Forces and potentials from energy bounds for ¹A₁ and ³E in two electrons on charges 1, 1, 1, 1 and 1/2 (centred tetrahedron, R = 2 bohr)

Two electrons move in the continuum around fixed point charges: X(2), X(3), X(4) and X(5) form a regular tetrahedron, at a distance R from X(1) at its centre, where R = 2. In atomic units Ĥ = h₁ + h₂ + 1/r₁₂, with h = −∇²/2 − 1/r_X(1) − 1/r_X(2) − 1/r_X(3) − 1/r_X(4) − (1/2)/r_X(5). Energies omit the Coulomb energy among the centres, (1/2)/2 + 3·1/2 + 3·(1/2)/3.266 + 3·1/3.266 ≈ 3.128. The point group is C3v, with X(1) at (0, 0, 0.22), X(2) at (0.94, 1.63, −0.44) and X(5) at (0, 0, 2.22) and the others placed by symmetry. In each of the sectors ¹A₁ (totally symmetric) and ³E (transforming like x), the levels are E₀ ≤ E₁ ≤ …, with each multiplet counted once. What does an enclosure of E₀ prove about the exact state?

Bounds are rounded outwards (lower ones and ρ down, upper ones up), and the factor 2λ + 2c − s is rounded up. Relative widths come from the printed numbers.

Certified lower bounds on the levels of h include −2.2410 (1a₁), −1.6574 (1e), −1.4641 (2a₁), −1.2338 (3a₁), −1.0451 (2e) and −0.9308 (3e). Their sums bound the levels of Ĥ, as the repulsion is positive. Bazley's projection, 1/r₁₂ ≥ (Q r₁₂ Q)⁻¹ with Q spanned by the pairs of 32 orbitals, restores part of it:

sector | some low configurations without repulsion | Bazley's E₀ ≥ | Bazley's E₁ ≥
¹A₁ | (1a₁)² −4.4820, 1a₁ 2a₁ −3.7051, 1a₁ 3a₁ −3.4748 | −3.8937 | −3.2244
³E | 1a₁ 1e −3.8984, 1a₁ 2e −3.2861, 1a₁ 3e −3.1718 | −3.5100 | −2.9407

A normalized ψ of K correlated Gaussians has λ = ⟨Ĥ⟩ and r = (Ĥ − λ)ψ. Even with half its kinetic energy, h is certified to stay above −2.9. So with T the electrons' kinetic energy and any s > 0, Ĥ + c ≥ (T + s)/2 for c = 5.8 + s/2. Given ρ ≤ E₁ and μ ≥ ⟨r|(Ĥ + c)⁻¹|r⟩, the weighted Temple inequality bounds λ − E₀ by ε = μ(ρ + c)/(ρ − λ). Where Bazley's bound on E₀ is closer, ε is the distance to that. The part χ of ψ orthogonal to the exact state lies above ρ and has ⟨χ|Ĥ − E₀|χ⟩ ≤ ε, so ‖χ‖² ≤ b = ε/(ρ − λ) and ⟨χ|T|χ⟩ ≤ τ = 2ε + (2λ + 2c − s)b. By hydrogen's inequality ⟨χ|1/r|χ⟩ ≤ ‖χ‖‖∇χ‖, its 1/r₁₂ is at most √(bτ), and its Σ1/r over both electrons twice that. For an operator A ≥ 0, √⟨A⟩ obeys the triangle inequality, so the exact mean lies between the two values (√⟨ψ|A|ψ⟩ ± √⟨χ|A|χ⟩)², once the larger is divided by 1 − b. Each step is rounded outwards, with μ covering the rounding of λ, and each ± has one more unit in its last digit for the rounding of the root before it. Each Σ1/r is averaged over equivalent centres.

¹A₁ has ρ = −3.225, s = 1 and c = 6.3. Some smaller bases give:

K | λ | μ | ε | b | τ | √(T in ψ) ± √τ | exact T
16 | −3.8687 | 0.00366 | 0.0175 | 0.0272 | 0.141 | 1.040 ± 0.377 | [0.4, 2.1]
32 | −3.86996 | 0.000682 | 0.00326 | 0.00506 | 0.0262 | 1.041 ± 0.163 | [0.77, 1.46]
64 | −3.870196 | 8.61×10⁻⁵ | 0.000411 | 0.000638 | 0.00329 | 1.0412 ± 0.0575 | [0.96, 1.21]

At K = 128 (75 s), λ = −3.8702248 and μ = 9.58×10⁻⁶. Rounding up, ε = 0.0000457, b = 0.0000457/0.6452248 = 7.09×10⁻⁵, τ = 2·0.0000457 + 3.86·7.09×10⁻⁵ = 0.000366 and √(bτ) = 0.000162.

A | mean in ψ | its root ± √(bound in χ) | exact mean | relative width
T | 1.08406 | 1.0412 ± 0.0193 | [1.044, 1.125] | 7.5%
1/r₁₂ | 0.53240 | 0.7297 ± 0.0129 | [0.513, 0.552] | 7.3%
Σ1/r_X(1) | 1.83336 | 1.3540 ± 0.0181 | [1.784, 1.883] | 5.4%
Σ1/r_X(2) | 1.07543 | 1.0370 ± 0.0181 | [1.038, 1.114] | 7.1%
Σ1/r_X(5) | 0.85411 | 0.9242 ± 0.0181 | [0.821, 0.888] | 7.8%

³E has ρ = −2.941, s = 1 and c = 6.3. Some smaller bases give:

K | λ | μ | ε | b | τ | √(T in ψ) ± √τ | exact T
16 | −3.4981 | 0.00466 | 0.0119 | 0.0214 | 0.123 | 1.174 ± 0.352 | [0.6, 2.4]
32 | −3.49975 | 0.000919 | 0.00553 | 0.00990 | 0.0567 | 1.175 ± 0.240 | [0.8, 2.1]
64 | −3.500065 | 0.000151 | 0.000908 | 0.00163 | 0.00932 | 1.1753 ± 0.0967 | [1.16, 1.63]

At K = 128 (73 s), λ = −3.500117 and μ = 2.30×10⁻⁵. Rounding up, ε = 0.000139, b = 0.000139/0.559117 = 0.000249, τ = 2·0.000139 + 4.60·0.000249 = 0.00143 and √(bτ) = 0.000597.

A | mean in ψ | its root ± √(bound in χ) | exact mean | relative width
T | 1.38127 | 1.1753 ± 0.0380 | [1.29, 1.48] | 14%
1/r₁₂ | 0.37870 | 0.6154 ± 0.0246 | [0.349, 0.410] | 16%
Σ1/r_X(1) | 1.49599 | 1.2231 ± 0.0347 | [1.41, 1.59] | 12%
Σ1/r_X(2) | 1.12840 | 1.0623 ± 0.0347 | [1.05, 1.21] | 14%
Σ1/r_X(5) | 0.75778 | 0.8705 ± 0.0347 | [0.69, 0.82] | 17%

The total energy E is E₀ ∈ [λ − ε, λ] plus the centres' own [3.1278, 3.1279]. The virial theorem gives the force on a uniform stretch, −R dE/dR = E + ⟨T⟩:

state | E | E + ⟨T⟩ | dE/dR | the frame tends to
¹A₁ | [−0.7425, −0.7423] | [0.3015, 0.3827] | [−0.192, −0.150] | expand
³E | [−0.3725, −0.3722] | [0.9175, 1.1078] | [−0.554, −0.458] | expand

The exact means are ordered (with overlapping ones in braces) as follows.
T: ¹A₁ < ³E
1/r₁₂: ³E < ¹A₁
Σ1/r_X(1): ³E < ¹A₁
Σ1/r_X(2): {¹A₁, ³E}
Σ1/r_X(5): ³E < ¹A₁